First hole band in a continuum model of alternately twisted trilayer WSe₂ at 2°, with a 5 meV bias

Take a moiré period of 9.5 nm and a mass of 0.43 mₑ, rounded so that a wave p = (h, j), in reciprocal vectors 60° apart, costs 52|p|² = 52(h² + hj + j²) meV. Summing over g = (1, 0), (−1, 1), (0, −1), and with illustrative couplings, one valley's holes see −10 Σ cos(g·r + 50°) + 2.5 in layer 1, −20 Σ cos(g·r − 50°) in layer 2 and −10 Σ cos(g·r + 50°) − 2.5 in layer 3. Tunnelling out of layer 2 multiplies by −6 Σ exp(iq·r), over q = (−1/3, −1/3), (2/3, −1/3), (−1/3, 2/3). Bloch vector k has p = k + G + K in layers 1 and 3 and k + G − K in layer 2, with K = (1/3, 1/3). G is any reciprocal vector. With bands E₁(k) ≤ E₂(k) ≤ …, bound the first one's width W and the gap Δ = min E₂ − max E₁, and test whether the band is topological.

Bounds not marked as approximate are rounded outwards (lower ones down, upper ones up), scaled squared distances up and margins down. Percentages and bounds on W and Δ come from the printed numbers.

The potential is at least −38.6 and the tunnelling at most 25.5 in norm, so H ≥ 52|p|² − 64.1. Using that on the waves beyond a cutoff, in the Schur complement, gives a lower matrix to set against Ritz's. At Γ and ±K, combine each wave with its turns by 120°, which takes (1, 0) to (−1, 1), and by 240°, weighted by 1, ωᵐ and ω²ᵐ, with ω = exp(2πi/3). H conserves this rotation index m, and the waves with |p|² ≤ 1/3 give these small matrices:

k | m | layer: diagonal entry | size of coupling | lowest level ≤ | with more waves
Γ | 0 | 1: 52/3 + 2.5 − 10 cos 50° ≈ 13.41; 2: 52/3 − 20 cos 50° ≈ 4.48; 3: 52/3 − 2.5 − 10 cos 50° ≈ 8.41 | 12, 12 | −9.70 | [−15.27, −15.26]
Γ | 1 | 1: 52/3 + 2.5 − 10 cos 170° ≈ 29.68; 2: 52/3 − 20 cos 170° ≈ 37.03; 3: 52/3 − 2.5 − 10 cos 170° ≈ 24.68 | 6, 6 | 21.47 | [12.01, 12.02]
Γ | 2 | 1: 52/3 + 2.5 − 10 cos 290° ≈ 16.41; 2: 52/3 − 20 cos 290° ≈ 10.49; 3: 52/3 − 2.5 − 10 cos 290° ≈ 11.41 | 6, 6 | 3.31 | [1.65, 1.66]
K | 0 | 1: 52/3 + 2.5 − 10 cos 50° ≈ 13.41; 2: 0; 3: 52/3 − 2.5 − 10 cos 50° ≈ 8.41 | 6√3, 6√3 | −10.31 | [−19.50, −19.49]
K | 1 | 1: 52/3 + 2.5 − 10 cos 290° ≈ 16.413; 3: 52/3 − 2.5 − 10 cos 290° ≈ 11.413 | 0 | 11.42 | [8.45, 8.46]
K | 2 | 1: 52/3 + 2.5 − 10 cos 170° ≈ 29.681; 3: 52/3 − 2.5 − 10 cos 170° ≈ 24.681 | 0 | 24.69 | [16.13, 16.14]
−K | 0 | 1: 2.5; 2: 52/3 − 20 cos 50° ≈ 4.48; 3: −2.5 | 6√3, 6√3 | −12.90 | [−18.65, −18.64]
−K | 1 | 2: 52/3 − 20 cos 290° ≈ 10.493 | – | 10.50 | [5.18, 5.19]
−K | 2 | 2: 52/3 − 20 cos 170° ≈ 37.03 | – | 37.03 | [18.91, 18.92]

In the whole zone |k| ≤ 1/√3, and one lower matrix serves for all levels below 10 if the omitted waves lie higher:

waves | omitted waves at least | upper − lower for E₁ and E₂ at the corners
36 | 52(√(13/3) − 1/√3)² − 64.1 ≈ 54 | up to about 1.1
63 | 52(√(19/3) − 1/√3)² − 64.1 ≈ 131 | up to about 0.033
108 | 52(√(31/3) − 1/√3)² − 64.1 ≈ 298 | up to about 0.00032

The rotations and a mirror with complex conjugation leave 1/6 of the zone, a triangle with corners Γ = (0, 0), K′ = (2/3, −1/3) and K = (1/3, 1/3) (K′ is equivalent to −K). Cut it into cells, and let μ ≤ E₁ be the lower matrix's least eigenvalue. For any point c, μ − 52|k − c|² is concave in k, so its least value at the corners bounds the whole cell. With rounded entries, four triangles give E₁ ≥ −21.91:

corners | μ there | c | 52 × squared distance to c | least difference
Γ, (1/3, −1/6), (1/6, 1/6) | −15.27, −17.41, −17.78 | (0.24, 0.01) | 3.13, 1.22, 0.96 | −18.74
(1/6, 1/6), (1/3, −1/6), K | −17.78, −17.41, −19.50 | (0.33, 0.12) | 1.11, 4.23, 2.41 | −21.91
(1/3, −1/6), (1/2, 0), K | −17.41, −18.66, −19.50 | (0.33, 0.12) | 4.23, 1.20, 2.41 | −21.91
(1/3, −1/6), K′, (1/2, 0) | −17.41, −18.65, −18.66 | (0.55, −0.17) | 2.41, 1.11, 1.20 | −19.86

From above, freeze each cell's lowest state at its centre. Its energy is convex in k, so the corners prove E₁ ≤ −13.12:

corners | frozen state's energy there
Γ, (1/3, −1/6), (1/6, 1/6) | −13.12, −15.56, −15.84
(1/6, 1/6), (1/3, −1/6), K | −17.35, −13.19, −17.09
(1/3, −1/6), (1/2, 0), K | −13.84, −18.33, −16.45
(1/3, −1/6), K′, (1/2, 0) | −16.38, −17.38, −17.07

E₂ is bounded from below like E₁, after adding to the lower matrix a large multiple of the projector on the centre's lowest state, which has rank one. Conversely, E₁ ≤ −19.49446 at K, E₁ ≥ −15.26095 at Γ and E₂ ≤ −2.44910 at −K, so Δ ≤ 12.81185 and W ≥ 4.23351. The slack is the distance to that, as a share of it. Now bisect the worst cell repeatedly, each half keeping its parent's bound if that is better. Here the corner values and distances aren't rounded.

triangles, at most | min E₁ ≥ | max E₁ ≤ | min E₂ ≥ | W ≤ | slack | time
4 | −21.79 | −13.12 | −2.57 | 8.67 | 105% | 0.4 s
16 | −19.525 | −15.220 | −2.450 | 4.305 | 1.7% | 1.5 s
64 | −19.49456 | −15.26093 | −2.44912 | 4.23363 | 0.0028% | 4.0 s

So 4.23351 ≤ W ≤ 4.23363 and 12.81181 ≤ Δ ≤ 12.81185 meV. The band is isolated, with Δ/W ≥ 3.0, and has m = 0, 0 and 0 at Γ, K and −K. Up to sign, their sum is the Chern number modulo 3, so that is a multiple of 3, perhaps zero.

As the bias (half of which is added to layer 1, and half taken from the last layer) varies from its 5 meV, these are the lowest state's m and the least margin by which it lies below the next:

bias | Γ | K | −K
0 | 0, by 16 | 0, by 29 | 0, by 16
5 | 0, by 16 | 0, by 27 | 0, by 16
15 | 0, by 16 | 0, by 24 | 0, by 17
40 | 0, by 12 | 0, by 15 | 0, by 24
80 | 0, by 7.9 | 0, by 9.0 | 0, by 37